Effective mass along ∇z from the ground state's density, in a tetragonal lattice with space group P4₂22

In the infinite continuum, H = −∇² + (∇²√ρ)/√ρ has ground state √ρ, where

ρ = 1 + 0.15 C₁ + 0.4 C₂ + 0.4 C₃
C₁ = cos x + cos y
C₂ = cos x cos z − cos y cos z
C₃ = sin x sin y sin z

The coordinates are the phases of the reciprocal basis vectors, in which ∇² = ∂x² + ∂y² + 1.5∂z². For small k along ∇z the lowest band is φ|k|². Bound φ = m/m*, which is also a mean-field condensate's superfluid fraction at this density.

Bounds are rounded outwards (lower ones down, upper ones up). Percentages come from the printed numbers.

For periodic u, the state √ρ exp(iκ(z + u)) has energy κ²J, where J = ⟨ρ|∇(z + u)|²⟩ is a mean over the cell. The best u is exact to order κ², so φ = min J/1.5. Subdividing the cell proves 0.19 ≤ ρ ≤ 1.81, so φ ≥ 0.19. By Cauchy–Schwarz, any conserved current also gives a lower bound. A uniform one gives φ ≥ 1/⟨1/ρ⟩ ≥ 0.85, and straight streamlines (Leggett) the mean of each line's harmonic mean, φ ≥ 0.88. At fixed z, ρ averages to 1, so no u(z) improves on φ ≤ 1.

Any u has a residual r = ∇·ρ∇(z + u), and correcting it would lower J by exactly ⟨r (−∇·ρ∇)⁻¹ r⟩. Replacing ρ there by its extremes puts the minimum between J − R/0.19 and J − R/1.81, where R = ⟨r (−∇²)⁻¹ r⟩. These ten waves are needed, with −∇²f = tf:

wave | t | mean square
f₁ = cos x sin z − cos y sin z | 2.5 | 1/2
f₂ = sin x sin y cos z | 3.5 | 1/8
f₃ = sin 2x sin y − sin x sin 2y | 5 | 1/2
f₄ = cos 2x sin z − cos 2y sin z | 5.5 | 1/2
f₅ = sin 2z | 6 | 1/2
f₆ = sin 2x sin y cos z + sin x sin 2y cos z | 6.5 | 1/4
f₇ = cos x cos y sin 2z | 8 | 1/8
f₈ = cos 2x sin 2z + cos 2y sin 2z | 10 | 1/2
f₉ = sin 2x sin y cos 2z − sin x sin 2y cos 2z | 11 | 1/4
f₁₀ = cos 2x cos 2y sin 2z | 14 | 1/8

∇z·∇C₁ = 0, ∇z·∇C₂ = −1.5 f₁ and ∇z·∇C₃ = 1.5 f₂. So u = 0 has r = −0.6 f₁ + 0.6 f₂ and R = 0.6²×(1/2)/2.5 + 0.6²×(1/8)/3.5 ≈ 0.08486, giving 0.702 ≤ φ ≤ 0.969, which gains nothing from below. Next vary u in f₁ and f₂.

−∇·(C₁∇f₁) = (7/4) f₄
−∇·(C₂∇f₁) = (3/2) f₅ − 4 f₇ + (5/4) f₈
−∇·(C₃∇f₁) = (1/2) f₃ − (5/4) f₉
−∇·(C₁∇f₂) = (9/4) f₆
−∇·(C₂∇f₂) = (3/4) f₃ + (3/2) f₉
−∇·(C₃∇f₂) = (3/8) f₅ − (5/8) f₈ + (7/8) f₁₀

With coefficients c₁ and c₂, J = 1.5 + 0.6 c₁ − 0.15 c₂ + 1.25 c₁² + 0.4375 c₂². Near its minimum, u = −0.24 f₁ + 0.17 f₂ has J ≈ 1.4151 and
r = 0.005 f₂ − 0.003 f₃ + 0.063 f₄ + 0.1185 f₅ − 0.057375 f₆ − 0.384 f₇ + 0.1625 f₈ − 0.222 f₉ − 0.0595 f₁₀.
Then R ≈ 0.00644 (its largest parts being 36% from f₇, 21% from f₈ and 18% from f₅), so 0.920 ≤ φ ≤ 0.942. The best u has the symmetry of ∇z·∇ρ, and all such waves up to a cutoff give:

symmetrized waves in u | J/1.5 ≤ | φ ≥ | φ ≤ | width/(1 − φ) | time
2 with t ≤ 3.5 | 0.944 | 0.920 | 0.942 | 35% | 1 ms
5 with t ≤ 6 | 0.943 | 0.924 | 0.941 | 27% | 1 ms
12 with t ≤ 10 | 0.9396 | 0.9328 | 0.9389 | 9.8% | 1 ms
27 with t ≤ 17 | 0.9385 | 0.9369 | 0.9383 | 2.3% | 1 ms
61 with t ≤ 27.5 | 0.93810 | 0.93781 | 0.93807 | 0.42% | 2 ms
138 with t ≤ 47.5 | 0.938022 | 0.937999 | 0.938020 | 0.034% | 2 ms
305 with t ≤ 80 | 0.9380159 | 0.9380141 | 0.9380158 | 0.0027% | 6 ms

So 1.0660801 ≤ m*/m ≤ 1.0660821. Second order in ρ − 1 gives 1 − 0.08486/1.5, which is provably too high, by about 8.7% of 1 − φ. Along ∇x, φ lies in [0.9648, 0.9649], so that direction is lighter.

Changing the modulation gives:

ρ | second order | certified φ
1 + 0.075 C₁ + 0.2 C₂ + 0.2 C₃ | 0.9859 | [0.9855, 0.9856]
1 + 0.4 C₂ + 0.4 C₃ | 0.9434 | [0.9384, 0.9385]
1 + 0.15 C₁ + 0.4 C₃ | 0.9914 | [0.9912, 0.9913]
1 + 0.15 C₁ + 0.4 C₂ | 0.9520 | [0.9476, 0.9477]